The hyperfine ground state of a donor with 55 nuclei

A spin 1/2, S₁, has H = Σ A S₁·I (model values, MHz) with 1 × ³¹P (I = 1/2, A = 60), 6 × ²⁹Si (I = 1/2, A = 30), 12 × ²⁹Si (I = 1/2, A = 12), 12 × ²⁹Si (I = 1/2, A = 3) and 24 × ²⁹Si (I = 1/2, A = 1). Bound the lowest energy E₀.

Bounds are rounded outwards (lower ones down, upper ones up), term by term in the sums for δ. Errors come from the printed bounds.

E₀ is at least the sum of the minima of H's parts, and for spins a ≤ b a dot product lies between −a(b+1) and ab. Nucleus by nucleus, E₀ ≥ −60×(1/2)×(1/2 + 1) − 6×30×(1/2)×(1/2 + 1) − 12×12×(1/2)×(1/2 + 1) − 12×3×(1/2)×(1/2 + 1) − 24×1×(1/2)×(1/2 + 1) = −333.

Call the groups' total spins S₂ to S₆. A star of bonds has no sign problem, so by Perron–Frobenius the ground state has each at its largest size, K = 1/2 for S₂, 6×1/2 = 3 for S₃, 12×1/2 = 6 for S₄, 12×1/2 = 6 for S₅ and 24×1/2 = 12 for S₆. Lieb–Mattis gives its total spin, S = |1/2 + 3 + 6 + 6 + 12 − 1/2| = 27. The collinear state gives E₀ ≤ −(1/2)×(60×1/2 + 30×3 + 12×6 + 3×6 + 1×12) = −111, and group by group E₀ ≥ −60×(1/2)×(1/2 + 1) − 30×(1/2)×(3 + 1) − 12×(1/2)×(6 + 1) − 3×(1/2)×(6 + 1) − 1×(1/2)×(12 + 1) = −164.

Slice the couplings into nested layers, each with one coupling to a sum of spins S(…):
  30 S₁·S₂ ≥ −30×(1/2)×(1/2 + 1) = −22.5
  18 S₁·S(2,3) ≥ −18×(1/2)×(7/2 + 1) = −40.5
  9 S₁·S(2,3,4) ≥ −9×(1/2)×(19/2 + 1) = −47.25
  2 S₁·S(2,3,4,5) ≥ −2×(1/2)×(31/2 + 1) = −16.5
  S₁·S(2…6) ≥ −1×(1/2)×(55/2 + 1) = −14.25
So E₀ ≥ −141.

For spin 1/2 and A > 0 the ground state has every group up and the central spin down, mixed with single flip-flops. Its energy is −ΣAK/2 − δ, where the secular equation reads δ = Σ A²K/(2ΣAK + 2δ − A). Here 2ΣAK = 444 and A²K = 60²×1/2 = 1800, 30²×3 = 2700, 12²×6 = 864, 3²×6 = 54, 1²×12 = 12. The right side falls with δ, so upper and lower bounds alternate, starting from half the largest A:
  δ ≤ 30 gives δ ≥ 1800/444 + 2700/474 + 864/492 + 54/501 + 12/503 ≥ 4.05 + 5.69 + 1.75 + 0.1 + 0.02 = 11.61
  δ ≥ 11.61 gives δ ≤ 1800/407.22 + 2700/437.22 + 864/455.22 + 54/464.22 + 12/466.22 ≤ 4.43 + 6.18 + 1.9 + 0.12 + 0.03 = 12.66
  δ ≤ 12.66 gives δ ≥ 1800/409.32 + 2700/439.32 + 864/457.32 + 54/466.32 + 12/468.32 ≥ 4.397 + 6.145 + 1.889 + 0.115 + 0.025 = 12.571
  δ ≥ 12.571 gives δ ≤ 1800/409.142 + 2700/439.142 + 864/457.142 + 54/466.142 + 12/468.142 ≤ 4.4 + 6.149 + 1.891 + 0.116 + 0.026 = 12.582
So E₀ ≥ −(444/4 + 12.582) = −123.582, and E₀ ≤ −123.571.

From above, couple spins of sizes a and b to c (a ⊗ b → c), step by step. In a coupled state Sᵢ acts as gᵢS(X) (projection theorem), with g = 1 at first. Joining X to Y adds the energy G times the product S(X)·S(Y), where G = Σ A gᵢgⱼ over the bonds between them:
  Align S(2,3,4) to 19/2: g = 1/19 for spin 1/2, 6/19 for spin 3 and 12/19 for spin 6.
  Align S(5,6) to 18: g = 1/3 for spin 6 and 2/3 for spin 12.
  S₁ with S(2,3,4), 1/2 ⊗ 19/2 → 9: product (90 − 0.75 − 99.75)/2 = −5.25, G = 60×(1/19) + 30×(6/19) + 12×(12/19) = 384/19, energy −2016/19; g scales by (0.75 − 5.25)/90 = −1/20 and 21/20.
  S(1,2,3,4) with S(5,6), 9 ⊗ 18 → 27: product (756 − 90 − 342)/2 = 162, G = 3×(−1/20)×(1/3) + 1×(−1/20)×(2/3) = −1/12, energy −13.5.
So E₀ ≤ −2016/19 − 13.5 = −4545/38, with S = 27.

Diagonalizing 6 states certifies −123.5789 ≤ E₀ ≤ −123.5788 MHz. Measured from the upper end, and relative to the 12.5788 that it gains below the collinear state, the errors are 1665% for nuclei, 321% for groups, 138% for layers, 0.025% for δ's lower bound on E₀ and 32% for the coupled state. At total Sᶻ = 27, ⟨Sᶻ⟩ ≈ −0.445 for S₁, 0.480 for S₂, 2.974 for S₃, 5.992 for S₄, 6.000 for S₅ and 12.000 for S₆, which add up to it apart from rounding.